Is there a gap in a chain of 4 species with biased exchange?

Each site of an infinite chain has the states |0⟩, |1⟩, |2⟩, |3⟩, and H = Σhᵢ, where hᵢ acts on 2 consecutive sites as P₁ + P₂ + P₃ + P₄ + P₅ + P₆ + (1/4)P₇, with orthogonal projectors on
P₁: |01⟩ − 2|10⟩
P₂: |02⟩ − 2|20⟩
P₃: |03⟩ − 2|30⟩
P₄: |12⟩ − 4|21⟩
P₅: |13⟩ − 2|31⟩
P₆: |23⟩ − 2|32⟩
P₇: the span of |11⟩, |22⟩, |33⟩
Bound Δ, the infimum of the positive spectrum over all finite defects and domain walls between zero-energy states.

All bounds are rounded outwards (lower ones down, upper ones up). The percentage width comes from the printed bounds, as does the percentage after “at least”, which is rounded down.

The moves conserve the counts N(1), N(2) and N(3). Up to period 3, the repeating pattern on which no term acts is 0.

Upper bounds. H maps a finite defect in such patterns only to other shapes and positions of it, and any positive level among these is at least Δ (z is the Bloch phase per step, tried at ±1). A search of hundreds of defects for low levels gave this example:
- …000 1 000… only hops, in steps of 1. On it 5H = 5 − 2z − 2z⁻¹. At z = 1 this is 1/5.

On 3 sites, h₁+h₂ splits the strings on which it acts into connected classes:
001 010 100 (and 2 more with this spectrum): [[1,−2,0], [−2,5,−2], [0,−2,4]]/5, eigenvalues 0, 3/5, 7/5
011 101 110 (and 6 more with this spectrum): [[9,−8,0], [−8,20,−8], [0,−8,21]]/20, characteristic polynomial 400x³ − 1000x² + 661x − 93, eigenvalues 0.192, 0.804, 1.50
012 021 102 120 201 210 (and 3 more with this spectrum): [[22,−20,−34,0,0,0], [−20,97,0,0,−34,0], [−34,0,85,−34,0,0], [0,0,−34,73,0,−20], [0,−34,0,0,85,−34], [0,0,0,−20,−34,148]]/85, eigenvalues 0, 3/5 (×2), 7/5 (×2), 2
111 (and 2 more with this spectrum): 1/2
112 121 211 (and 1 more with this spectrum): [[21,−16,0], [−16,68,−16], [0,−16,81]]/68, characteristic polynomial 4624x³ − 11560x² + 8125x − 1317, eigenvalues 0.231, 0.902, 1.37

A short certificate, checked exactly, is M = {h₁,h₂} + ΣᵢΣ_P aᵢ(P) g(P) Pᵢ ≥ 0, where h = Σg(P) P:
projector | g | a₁, a₂ | g − Σa
P₁, P₂, P₃ | 1 | 0.6, 0.35 | 0.05
P₄, P₅, P₆ | 1 | 0.5, 0.45 | 0.05
P₇ | 1/4 | 0.1, 0.1 | 0.05
The anticommutators have total weight 1 at distance 1, as in H², and farther terms commute and have products ≥ 0. So the translates of M add up to at most H² − 0.05H, and Δ ≥ 0.05.

Lower bounds. Let εₘ be the least nonzero level of m consecutive terms with open ends. Terms more than 1 apart commute, so their products are ≥ 0, and ‖h‖ ≤ 1. Squaring the block and adding its translates, as Knabe did, then gives Δ ≥ (mεₘ − 1)/(m − 1), which no length below makes positive. More flexibly, a semidefinite program makes Σᵢⱼhᵢhⱼ/(m − |i − j|) − γΣhᵢ/m + Y⊗1 − 1⊗Y ≥ 0 on the block, where Y acts on the excited states of m − 1 terms, within each class of strings that they connect. Over all translates Y cancels and only distant products are missing, so H² ≥ γH and Δ ≥ γ.
m | largest matrix | εₘ ≥ | in the class of | unknowns in Y | γ | seconds
2 | 6 | 0.1923 | 011 | 9 | 0.108 | 0.08
3 | 24 | 0.1527 | 0113 | 126 | 0.147 | 0.2
4 | 60 | 0.1397 | 00113 | 1413 | 0.199999 | 2
5 | 180 | 0.1349 | 000113 | – | not run | 0.2

What mattered at m = 4. Each version of that inequality is limited by a worst block state (uncertified), whose products at distance 0, 1, … add up to about the best γ, in units of its energy. With Y = 0 it has 5, 22, 62, 11% of its energy on successive terms (averaged over degenerate states), whereas Y forces equal shares.
version | % of its energy in the leading parts of h | products by distance | γ
Y = 0 | P₇: 75, P₁: 9, P₂: 9, P₅: 3, the rest: 4 | 0.4336, −0.3757, 0.0010, ≈0 | 0.0589
no products beyond distance 1 | P₁: 64, P₃: 33, P₂: 2, P₇: 1, the rest: <1 | 0.994, −0.794 | 0.199988
full | P₂: 34, P₁: 34, P₃: 32 | 1.000, −0.800, ≈0, ≈0 | 0.199999

So 0.199999 ≤ Δ ≤ 1/5, a width of under 0.001% of the upper bound. The level ε₅ ≤ 0.1350, with 1, 4, 16, 69, 10% of its energy on successive terms (averaged over its degenerate states), lies at least 32% below Δ: the ends put it inside the bulk gap.